Rydberg blockade on a 22-site patch of the honeycomb lattice, at detuning Δ = 2

22 atoms sit on a triangular grid of spacing 1 (dots are empty):
   .   1   2   .   .   .
 3   4   .   5   .   .
   .   6   7   .   8   .
 .   9   .  10  11   .
   .  12  13   .  14   .
 .  15   .  16  17   .
   .   .  18   .  19  20
 .   .   .  21  22   .
A radius of 1.3 blockades 25 pairs. No such pair may be doubly excited. In units of half the Rabi frequency, H = −Σ σˣᵢ − Δk on the allowed configurations, where k counts excited atoms and Δ = 2. Bound the lowest energy E₀.

Bounds, including those on Hψ/ψ, ⟨k⟩ and the cliques' levels, are rounded outwards (lower ones down, upper ones up). Widths come from the printed bounds.

Keeping the blockade only inside the cliques {1,2}, {3,4}, {5,7}, {6,9}, {8,11}, {10,13}, {12,15}, {14,17}, {16,18}, {19,20}, {21,22} enlarges the space, which can only lower the energy. Each clique is then a superatom whose drive grows as √size, with lowest level −(2 + √(4 + 4×2))/2 > −2.733, so E₀ ≥ −11×2.733 = −30.063.

Off-diagonal elements are ≤ 0, so E₀ ≥ min Hψ/ψ for any ψ > 0 (Barta). The N(k) configurations with k excitations leave at most F(k) atoms free to be excited. Take ψ = 1.36ᵏ. Then Hψ/ψ (last column) is lowest for an excited set that leaves the most free:
k | N | such a set | its free atoms | F | −k/1.36 − 2k − 1.36F ≥
0 | 1 | {} | {1…22} | 22 | −29.92
1 | 22 | {3} | {1,2,5…22} | 20 | −29.94
2 | 206 | {1,3} | {5…22} | 18 | −29.96
3 | 1078 | {1,3,5} | {6,8…22} | 16 | −29.97
4 | 3483 | {1,3,5,6} | {8,10…22} | 14 | −29.99
5 | 7254 | {1,3,5,6,8} | {10,12…22} | 12 | −30
6 | 9892 | {1,3,5,6,8,10} | {12,14…22} | 10 | −30.02
7 | 8820 | {1,3,5,6,8,10,12} | {14,16…22} | 8 | −30.03
8 | 5057 | {1,3,5,6,8,10,12,14} | {16,18…22} | 6 | −30.05
9 | 1788 | {1,3,5,6,8,10,12,14,16} | {19,20,21,22} | 4 | −30.06
10 | 354 | {1,3,5,6,8,10,12,14,16,20} | {21,22} | 2 | −30.08
11 | 30 | {1,3,5,6,8,10,12,14,16,19,21} | {} | 0 | −30.09
So this ψ gives E₀ ≥ −30.09. From above, ψ = 2.1ᵏ weights the rows by N×4.41ᵏ, mostly k = 6 (2.0%), k = 7 (8.0%), k = 8 (20.2%), k = 9 (31.5%), k = 10 (27.5%) and k = 11 (10.3%). The unrounded weights give ⟨k⟩ ≥ 9.042, so E₀ ≤ −(2 + 2/2.1)⟨k⟩ ≤ −26.69.

Now let ψ be any function of k. Barta gives E₀ ≥ −30.06 if every ratio r(k) = ψ(k+1)/ψ(k) has F(k)r(k) ≤ 30.06 − 2k − k/r(k−1). Rounding each down:
  r(0) = 30.06/22 → 1.366
  r(1) = (30.06 − 2 − 1/1.366)/20 → 1.366
  r(2) = (30.06 − 4 − 2/1.366)/18 → 1.366
  r(3) = (30.06 − 6 − 3/1.366)/16 → 1.366
  r(4) = (30.06 − 8 − 4/1.366)/14 → 1.366
  r(5) = (30.06 − 10 − 5/1.366)/12 → 1.366
  r(6) = (30.06 − 12 − 6/1.366)/10 → 1.366
  r(7) = (30.06 − 14 − 7/1.366)/8 → 1.366
  r(8) = (30.06 − 16 − 8/1.366)/6 → 1.367
  r(9) = (30.06 − 18 − 9/1.367)/4 → 1.369
  r(10) = (30.06 − 20 − 10/1.369)/2 → 1.377
and finally 30.06 − 22 − 11/1.377 ≈ 0.072 ≥ 0. This is a tridiagonal eigenproblem with squared off-diagonals (k+1)F(k) = 22, 40, 54, 64, 70, 72, 70, 64, 54, 40, 22. Rayleigh's upper bound replaces F(k) by its mean (k+1)N(k+1)/N(k), giving 22, 2²×206/22 ≈ 37.5, 3²×1078/206 ≈ 47.1, 4²×3483/1078 ≈ 51.7, 5²×7254/3483 ≈ 52.1, 6²×9892/7254 ≈ 49.1, 7²×8820/9892 ≈ 43.7, 8²×5057/8820 ≈ 36.7, 9²×1788/5057 ≈ 28.6, 10²×354/1788 ≈ 19.8, 11²×30/354 ≈ 10.3.

Barta's and Rayleigh's bounds, each optimized separately, with parameters counted after symmetry and widths relative to the 5.8211 that driving provably gains below −22:
  ψ(k), from the two tridiagonal eigenvalues (11 parameters): [−30.0526, −26.7241], 57%
  a factor per excited atom (11 parameters, 0.2 s): [−30.0526, −27.7069], 40%
  × a function of k (21 parameters, 0.9 s): [−29.8929, −27.7077], 38%
  × a factor per free atom (30 parameters, 2 s): [−28.4552, −27.7890], 11%
  × pair factors at distance 2 in the blockade graph (45 parameters, 5 s): [−28.2610, −27.7953], 8.0%
  eigenvector (all 37,985 configurations, 0.3 s): [−27.8212, −27.8211]

Eigenvectors also give E₀ ≥ −25.6037 at Δ = 1.75 and −30.1114 at 2.25. By concavity in Δ, the ground state's ⟨k⟩ lies between 4(27.8211 − 25.6037) = 8.8696 and 4(30.1114 − 27.8211) = 9.1612.